Two-electron density-matrix bounds for triplet ZnS at 3.9 Å, (8e, 8o)

The bond is stretched from 2.27 to 3.9 Å. H is the Coulomb Hamiltonian of 8 electrons in the 8 natural orbitals of a ³B₁ CASSCF/cc-pVDZ solution, with 19 inner orbitals (10 a₁, 1 a₂, 4 b₁, 4 b₂) kept full. This finite model is defined by its integrals in double precision, and its lower bounds say nothing about the continuum.

Orbitals (C2v labels; outer means beyond the valence shells):
1 (b₂): S 3pπ
2 (a₁): S 3sσ
3 (a₁): Zn 4sσ
4 (a₁): S 3pσ
5 (b₁): S 3pπ
6 (a₁): Zn 4pσ
7 (b₂), 8 (b₁): outer S dπ

The determinant Φ with occupations |22211000⟩ and unpaired spins up lies at −2175.3383 hartree. E is H's lowest triplet eigenvalue, in millihartree (mEh) from there, and −E will be called the correlation energy. How closely does each positivity condition bound E, and what does it forbid?

Energy bounds are rounded outwards (lower ones down, upper ones up). The gaps and percentages that follow come from the printed numbers, and are rounded down where marked ≥.

⟨H⟩ is linear in the one- and two-electron density matrices (the moments), so its minimum under conditions that every state obeys is a lower bound, here certified in interval arithmetic. The minimizing moments are called the optimum. With annihilators a, occupations n = a†a and their total N, ⟨B†B⟩ ≥ 0 for any linear combination B of monomials aa (D), a†a† (Q) or a†a (G). For aaa (T1) or a†aa (T2), the three-electron terms cancel in ⟨B†B + BB†⟩ ≥ 0. With S_z = S = 1, the sum rules are ⟨X(N↑ − 5)⟩ = ⟨X(N↓ − 3)⟩ = ⟨XS₊⟩ = 0 for X = 1 or a†a. They fix 10 ↑↑, 15 ↑↓ and 3 ↓↓ electron pairs, and 3, 15 and 10 hole pairs. The 876 distinct moments fill blocks of these sizes.
operators | A₁ | A₂ | B₁ | B₂
D, Q, ΔS_z = 0 | 24 | 8 | 16 | 16
D, Q, ΔS_z = ±1 | 8 | 4 | 8 | 8
G, ΔS_z = 0 | 48 | 16 | 32 | 32
G, ΔS_z = ±1 | 24 | 8 | 16 | 16
T1, ΔS_z = ±1/2 | 64 | 48 | 56 | 56
T1, ΔS_z = ±3/2 | 12 | 16 | 14 | 14
T2, ΔS_z = ±1/2 | 224 | 144 | 184 | 184
T2, ΔS_z = ±3/2 | 64 | 48 | 56 | 56

H couples Φ by V = 77 mEh to a function with occupations |22011200⟩ that lies Δ = 454 above it, so those two alone reach about Δ/2 − √(V² + Δ²/4) = −13. Full CI (592 ³B₁ functions) gives a state Ψ with the leading weights |22211000⟩ 0.953, |22011200⟩ 0.027, |11221010⟩ 0.0045, |21202001⟩ 0.0041, |21220001⟩ 0.0036, |02211020⟩ 0.0020 and occupations 1.990, 1.985, 1.942, 1.005, 0.999, 0.058, 0.011, 0.011. Another triplet lies only about 8.6 mEh higher, so an optimum may resemble a mixture of states more than Ψ. Ψ proves E ≤ −40.1789 and is numerically exact, so a lower bound's gap to that is its own slack. Among cheaper upper bounds, CISD (91 functions) gives −39.02, CISDT (288 functions) gives −39.12 and CISDTQ (502 functions) gives −40.1722, with excitations counted by orbital occupations.

In the ladder, Pauli caps each spin orbital at one electron. An eigenvalue is the least value of a condition's mean square over B with coefficients of norm 1, and the last column has those below −10⁻⁵ of the next two conditions, at each optimum.
conditions | E ≥ | gap | gap over −E | seconds | eigenvalues
D | −3026 | 2985.8211 | 7431% | 0.4 | Q −3.0, G −13
D+Pauli | −1688 | 1647.8211 | 4101% | 0.4 | Q −1.0, G −4.3
DQ | −232.6 | 192.4211 | 479% | 0.5 | G −0.70, T1 −0.33
DG | −53.33 | 13.1511 | 33% | 0.6 | Q −0.018, T1 −0.019
DQG | −50.53 | 10.3511 | 26% | 0.7 | T1 −0.011, T2 −0.013
DQG+T1 | −44.02 | 3.8411 | 9.6% | 1.0 | T2 −0.0038
DQG+T2 | −40.2443 | 0.0654 | 0.16% | 6.9 | T1 −0.00004
DQG+T1+T2 | −40.2428 | 0.0639 | 0.16% | 8.3 | –

D alone lets orbital 3 [Zn 4sσ] hold 3.95 electrons, and Pauli closes 45% of the D gap.

The D+Pauli optimum violates Q, for example on orbitals 2 [S 3sσ] and 5 [S 3pπ]. For B = a†₂↓a†₅↑, B†B = (1−n₂↓)(1−n₅↑) = 1 − n₂↓ − n₅↑ + n₂↓n₅↑ has the mean 0.004 in Ψ, but −0.984 in that optimum. In all, Q closes 88% of the D+Pauli gap. Imposing this inequality alone gives E ≥ −1672, or 1.1% of the gain from Q. All of Q on these 2 orbitals gives E ≥ −1623, or 4.5% of that gain.

The DQ optimum violates G, for example on orbitals 3 [Zn 4sσ] and 4 [S 3pσ]. For B = a†₄↑a₃↓, B†B = n₃↓(1−n₄↑) = n₃↓ − n₃↓n₄↑ has the mean 0.004 in Ψ, but −0.304 in that optimum. In all, G closes 95% of the DQ gap. Imposing this inequality alone gives E ≥ −232.2, or 0.2% of the gain from G. All of G on these 2 orbitals gives E ≥ −231.9, or 0.4% of that gain.

The DG optimum violates Q, for example on orbital 1 [S 3pπ]. For B = a†₁↑a†₁↓, B†B = (1−n₁↑)(1−n₁↓) = 1 − n₁↑ − n₁↓ + n₁↑n₁↓ has the mean 0.002 in Ψ, but −0.004 in that optimum. In all, Q closes 21% of the DG gap. Imposing this inequality alone gives E ≥ −53.31, or 0.7% of the gain from Q.

The DQG optimum violates T1, for example on orbitals 1 [S 3pπ], 3 [Zn 4sσ] and 6 [Zn 4pσ]. For B = a₆↑a₃↓a₁↓ (braces are anticommutators), {B†, B} = n₁↓n₃↓n₆↑ + (1−n₁↓)(1−n₃↓)(1−n₆↑) = 1 − n₁↓ − n₃↓ − n₆↑ + n₁↓n₃↓ + n₁↓n₆↑ + n₃↓n₆↑ has the rounded mean 0.000 in Ψ, but −0.010 in that optimum. In all, T1 closes 63% of the DQG gap. Imposing this inequality alone gains next to nothing. All of T1 on these 3 orbitals gains next to nothing.

The DQG optimum violates T2, for example on orbitals 3 [Zn 4sσ], 5 [S 3pπ] and 6 [Zn 4pσ]. For B = a†₅↓a₆↑a₃↓, {B†, B} = n₃↓(1−n₅↓)n₆↑ + (1−n₃↓)n₅↓(1−n₆↑) = n₅↓ − n₃↓n₅↓ + n₃↓n₆↑ − n₅↓n₆↑ has the rounded mean 0.000 in Ψ, but −0.011 in that optimum. In all, T2 closes 99.4% of the DQG gap. Imposing this inequality alone gains next to nothing. All of T2 on these 3 orbitals gains next to nothing.

The DQG+T1 optimum violates T2, for example on orbitals 2 [S 3sσ], 3 [Zn 4sσ], 4 [S 3pσ] and 6 [Zn 4pσ]. Take B₁ = a†₆↑a₃↓a₂↓ and B₂ = a†₄↑a₄↓a₂↓.
rounded mean of | Ψ | DQG+T1
{B₁†, B₁} = n₂↓n₃↓(1−n₆↑) + (1−n₂↓)(1−n₃↓)n₆↑ = n₆↑ + n₂↓n₃↓ − n₂↓n₆↑ − n₃↓n₆↑ | 0.9577 | 0.9571
{B₂†, B₂} = n₂↓(1−n₄↑)n₄↓ + (1−n₂↓)n₄↑(1−n₄↓) | 0.0017 | 0.0004
{B₁†, B₂} = −[n₂↓ + (1−n₂↓)]a†₃↓a†₄↑a₆↑a₄↓ = −a†₃↓a†₄↑a₆↑a₄↓ | −0.0222 | −0.0479
In the last column the cross term's size exceeds the Cauchy–Schwarz limit √(0.9571×0.0004) = 0.0196. For B = B₁ + 13B₂, ⟨B†B + BB†⟩ = 0.9571 + 169×0.0004 − 26×0.0479 = −0.2207, against 0.6678 in Ψ. In all, T2 closes 98% of the DQG+T1 gap. Imposing this 2×2 block alone gives E ≥ −43.95, or 1.9% of the gain from T2. All of T2 on these 4 orbitals gives E ≥ −43.91, or 2.9% of that gain.

The optima's moments, here and above, are uncertified. In this selection, n with no arrow counts both spins, and S is an orbital's spin.
rounded mean of | Ψ | DQG+T1+T2 | DQG+T1 | DQG | DQ
n₁ | 1.990 | 1.988 | 1.773 | 1.675 | 1.484
n₂ | 1.985 | 1.985 | 1.982 | 1.981 | 1.892
n₃ | 1.942 | 1.942 | 1.929 | 1.925 | 1.018
n₄ | 1.005 | 1.005 | 1.104 | 1.174 | 1.030
n₅ | 0.999 | 1.000 | 1.116 | 1.138 | 1.386
n₆ | 0.058 | 0.058 | 0.071 | 0.074 | 0.977
n₇ | 0.011 | 0.011 | 0.013 | 0.017 | 0.106
n₈ | 0.011 | 0.011 | 0.012 | 0.015 | 0.107
a†₆↑a†₆↓a₃↓a₃↑ | −0.163 | −0.163 | −0.160 | −0.160 | 0.002
a†₇↑a†₇↓a₁↓a₁↑ | −0.045 | −0.045 | −0.043 | −0.040 | −0.093
a†₈↑a†₈↓a₂↓a₂↑ | −0.024 | −0.024 | −0.029 | −0.031 | −0.067
S₄·S₅ | 0.246 | 0.245 | 0.192 | 0.166 | 0.060

So −40.2428 ≤ E ≤ −40.1789. CISD provably holds at least 39.02/50.53 ≥ 77.2% of the correlation energy by DQG, and 39.02/40.2428 ≥ 96.9% by DQG+T1+T2.